Moment hierarchy for the spin-1/2 Heisenberg model on the square-hexagon-dodecagon lattice with the short diagonals of its hexagons, J = (1, 1, 1, 1)

Spins 1/2 sit on the infinite square-hexagon-dodecagon lattice with the short diagonals of its hexagons. Its 2D cell has twelve sites (A1 to A12), and A12(0,1) is A12 shifted by (0,1) cells. Each cell's 30 bonds form four symmetry classes:
class 1, J₁ = 1: A1–A7, A2–A5, A3–A4, A6–A11, A8–A12, A9–A10 (making dimers)
class 2, J₂ = 1: A1–A12(0,1), A2–A6, A3–A9(1,0), A4–A10(1,0), A5–A11, A7–A8(0,1) (making dimers)
class 3, J₃ = 1: A1–A2, A3–A7, A4–A5, A6–A9, A8–A11, A10–A12 (making dimers)
class 4, J₄ = 1: A1–A3, A1–A5, A2–A4, A2–A7, A3–A5, A4–A7, A6–A8, A6–A10, A8–A10, A9–A11, A9–A12, A11–A12 (short diagonals, making triangles)
H = Σ J Sᵢ·Sⱼ counts each bond once, with ħ = 1. Bound the ground-state energy per site, e.

Bounds and proved ranges are rounded outwards (lower ends down, upper ends up), and a tiny safety margin can shift even round values. Gaps and percentages come from the printed numbers.

Let c₁, c₂, c₃, c₄ be the means of ⟨S·S⟩ over each class. Then e = 0.5 c₁ + 0.5 c₂ + 0.5 c₃ + c₄. Squares give a first bound. Their four-spin terms cancel by S×S = iS, and an unbonded pair is given its extreme S·S.
Let S be A1's spin, and L₁ the spin of A7, L₂ the spin of A12(0,1), L₃ the spin of A2 and L₄ the sum over A3, A5. For U = −2.4 S − 0.4 L₁ − 0.5 L₂ − 0.4 L₃ − 0.4 L₄ + iS×(0.8 L₁ + L₂ + 0.8 L₃ + 0.8 L₄) and V = 1.2 + S·(0.8 L₁ + L₂ + 0.8 L₃ + 0.8 L₄),
  0 ≤ U†·U + V² = 5.76 + 6.4 S·L₁ + 7.6 S·L₂ + 6.4 S·L₃ + 6.4 S·L₄ + 0.64 L₁² + 1.6 L₁·L₂ + 1.28 L₁·L₃ + 1.28 L₁·L₄ + L₂² + 1.6 L₂·L₃ + 1.6 L₂·L₄ + 0.64 L₃² + 1.28 L₃·L₄ + 0.64 L₄².
On average S·L₁ = c₁, S·L₂ = c₂, S·L₃ = c₃, S·L₄ = 2c₄, L₁² = 0.75, L₁·L₂ ≤ 0.25, L₁·L₃ = c₄, L₁·L₄ ≤ 0.25 + c₃, L₂² = 0.75, L₂·L₃ ≤ 0.25, L₂·L₄ ≤ 0.5, L₃² = 0.75, L₃·L₄ ≤ 0.25 + c₁ and L₄² = 1.5 + 2c₄, so 7.68 c₁ + 7.6 c₂ + 7.68 c₃ + 15.36 c₄ ≥ −10.67.
Multiplying by 0.0651 gives e ≥ −0.69462 + R, with the remainder R = 0.00004 c₁ + 0.00524 c₂ + 0.00004 c₃ + 0.00007 c₄ (rounded away from zero). Since c₁ ≥ −3/4, c₂ ≥ −3/4, c₃ ≥ −3/4 and c₄ ≥ −3/4, R ≥ −0.00405. So e ≥ −0.6987.

Any state bounds e from above. These repeat a unit along the given cell vectors, perhaps with commuting or disjoint gates on top, so that interval arithmetic can evaluate them on the infinite lattice.
optimized unit | repeated by | e ≤
24 unentangled spins | (1,0) (1,−2) | −0.3511
24 spins with 60 commuting gates exp(−iθSᶻSᶻ), one a bond, in local axes | (1,0) (1,−2) | −0.4866
one 12-site cluster | (1,0) (0,1) | −0.5181
one 12-site cluster joined by two 4-site gates | (1,0) (0,1) | −0.5452

The matrix ⟨P†Q⟩ over any list of operators is positive semidefinite in every state. A ground state averaged over symmetries keeps its energy, so entries can be equated under translations and 12 point operations, and many vanish or coincide by spin symmetries and time reversal. Optimizing over the remaining entries, or moments, is a semidefinite program, whose dual certificate is verified in interval arithmetic. The list is centred on A1, with 1 included, and reach is the sum of an operator's sites' distances from the centre, in bonds. For example, with A1, A7, A12(0,1) as sites 0 to 2, the matrix's real part, summed over components, includes
P \ Q | S₀ | S₁ | S₂ | iS₀×S₁ | iS₀×S₂
S₀ | 3/4 | c₁ | c₂ | −c₁ | −c₂
S₁ | c₁ | 3/4 | ⟨S₁·S₂⟩ | c₁ | 0
S₂ | c₂ | ⟨S₁·S₂⟩ | 3/4 | 0 | c₂
iS₀×S₁ | −c₁ | c₁ | 0 | 3/8 − (1/2)c₁ | (1/2)⟨S₁·S₂⟩
iS₀×S₂ | −c₂ | 0 | c₂ | (1/2)⟨S₁·S₂⟩ | 3/8 − (1/2)c₂

rung | operators added (how many) | moments | e ≥ | relative gap to −0.5452 | uncertified c₁, c₂, c₃, c₄ | seconds
1 | Sᵢ to reach 1 (6) | 9 | −1.1251 | 106% | −0.38, −0.75, −0.38, −0.38 | <0.1
2 | Sᵢ to reach 3 (26) | 57 | −1.1251 | 106% | −0.37, −0.75, −0.38, −0.38 | <0.1
3 | Sᵢ·Sⱼ on bonds to reach 4 (26) | 146 | −0.8123 | 49% | −0.25, −0.62, −0.25, −0.25 | <0.1
4 | Sᵢ×Sⱼ on bonds to reach 5 (44) | 493 | −0.6225 | 14% | −0.23, −0.42, −0.19, −0.20 | 0.1
5 | rank-2 SᵢSⱼ on bonds to reach 4 (26) | 493 | −0.6225 | 14% | −0.23, −0.42, −0.19, −0.20 | 0.2
6 | products of spins two steps apart to reach 3 (72) | 1251 | −0.6123 | 12% | −0.22, −0.41, −0.19, −0.20 | 1
7 | three-spin products to reach 2 (40) | 1392 | −0.6033 | 11% | −0.23, −0.42, −0.17, −0.19 | 2
8 | Sᵢ·Sⱼ on bonds to reach 6 (54); Sᵢ×Sⱼ on bonds to reach 6 (54); rank-2 SᵢSⱼ on bonds to reach 6 (54); products of spins two steps apart to reach 4 (144); three-spin products to reach 4 (164) | 4298 | −0.5923 | 8.6% | −0.23, −0.42, −0.16, −0.19 | 25
Rank 2 is the symmetric traceless part of the tensor product, and pairs two steps apart get all three products. Three-spin products live on connected triples, as Sᵢ(Sⱼ·Sₖ) and Sᵢ·(Sⱼ×Sₖ). The levels of a two-arm star require c₂ + c₃ ≥ −1, but rungs 1 and 2 have −1.13 and −1.13. Rung 3 has −0.87.

Starting from rung 7's −0.6033, each group of operators is either dropped or extended by one shell, and the extensions' gains were used to choose rung 8:
operators | e ≥ if dropped | next reach (how many) | moments | e ≥ if extended
Sᵢ | −0.6167 | 4 (42) | 1801 | −0.6030
Sᵢ·Sⱼ on bonds | −0.6038 | 5 (44) | 1578 | −0.6026
Sᵢ×Sⱼ on bonds | −0.6178 | 6 (54) | 1592 | −0.6028
rank-2 SᵢSⱼ on bonds | −0.6033 | 5 (44) | 1578 | −0.6033
products of spins two steps apart | −0.6079 | 4 (144) | 2181 | −0.6015
three-spin products | −0.6123 | 3 (104) | 1899 | −0.5972
Dropping Sᵢ×Sⱼ on bonds costs most, 0.0145 or 25% of that rung's gap. Of the extensions that were run, that of three-spin products gains most, 0.0061 or 10% of that rung's gap. Adding Sᵢ·Sⱼ on bonds gained 0.3128 at first, but only 0.0005 of that is lost by dropping them now.

Rung 8 raises the −0.6987 worked out above to −0.5923, with a separate certificate that isn't printed. So −0.5923 ≤ e ≤ −0.5452, which is 0.1941 to 0.2412 below the unentangled state's −0.3511. Diagonalizing 12 sites with periods (1,0) (0,1) gives an uncertified −0.5766. Minimizing and maximizing a mean under rung 7 and e ≤ −0.5452 bounds it too.
symmetry-averaged mean | rung 8, uncertified | best trial state | proved range
c₁ | −0.228 | −0.452 | −0.588 to 0.106
c₂ | −0.417 | −0.311 | −0.647 to −0.109
c₃ | −0.161 | 0.017 | not run
c₄ | −0.189 | −0.172 | −0.250 to −0.032
S·S on A1–A8(0,1) (2 steps) | 0.129 | not run | ≥ −0.132
S·S on A1–A4 (2 steps) | 0.206 | not run | ≥ 0.021
S·S on A1–A6(0,1) (3 steps) | −0.164 | not run | −0.377 to 0.113
S·S on A1–A9 (3 steps) | −0.145 | not run | not run
S·S on A1–A3(−1,0) (4 steps) | 0.148 | not run | not run

At other values of J₄, rung 7 and a state with commuting gates, its repeating unit and angles chosen afresh for each row, give these bounds, beside the rung's uncertified means:
J₄ | e ≥ | e ≤ | relative gap | c₁ | c₂ | c₃ | c₄ | S·S on A1–A8(0,1)
0.25 | −0.5365 | −0.4730 | 13% | −0.39 | −0.45 | −0.29 | 0.12 | 0.22
0.5 | −0.5296 | −0.4273 | 24% | −0.32 | −0.51 | −0.16 | −0.06 | 0.18
0.75 | −0.5587 | −0.4522 | 24% | −0.25 | −0.47 | −0.16 | −0.16 | 0.15
1.25 | −0.6544 | −0.5276 | 24% | −0.22 | −0.38 | −0.18 | −0.21 | 0.12
1.5 | −0.7089 | −0.5735 | 24% | −0.22 | −0.35 | −0.18 | −0.22 | 0.12
2 | −0.8236 | −0.6701 | 23% | −0.21 | −0.31 | −0.19 | −0.23 | 0.11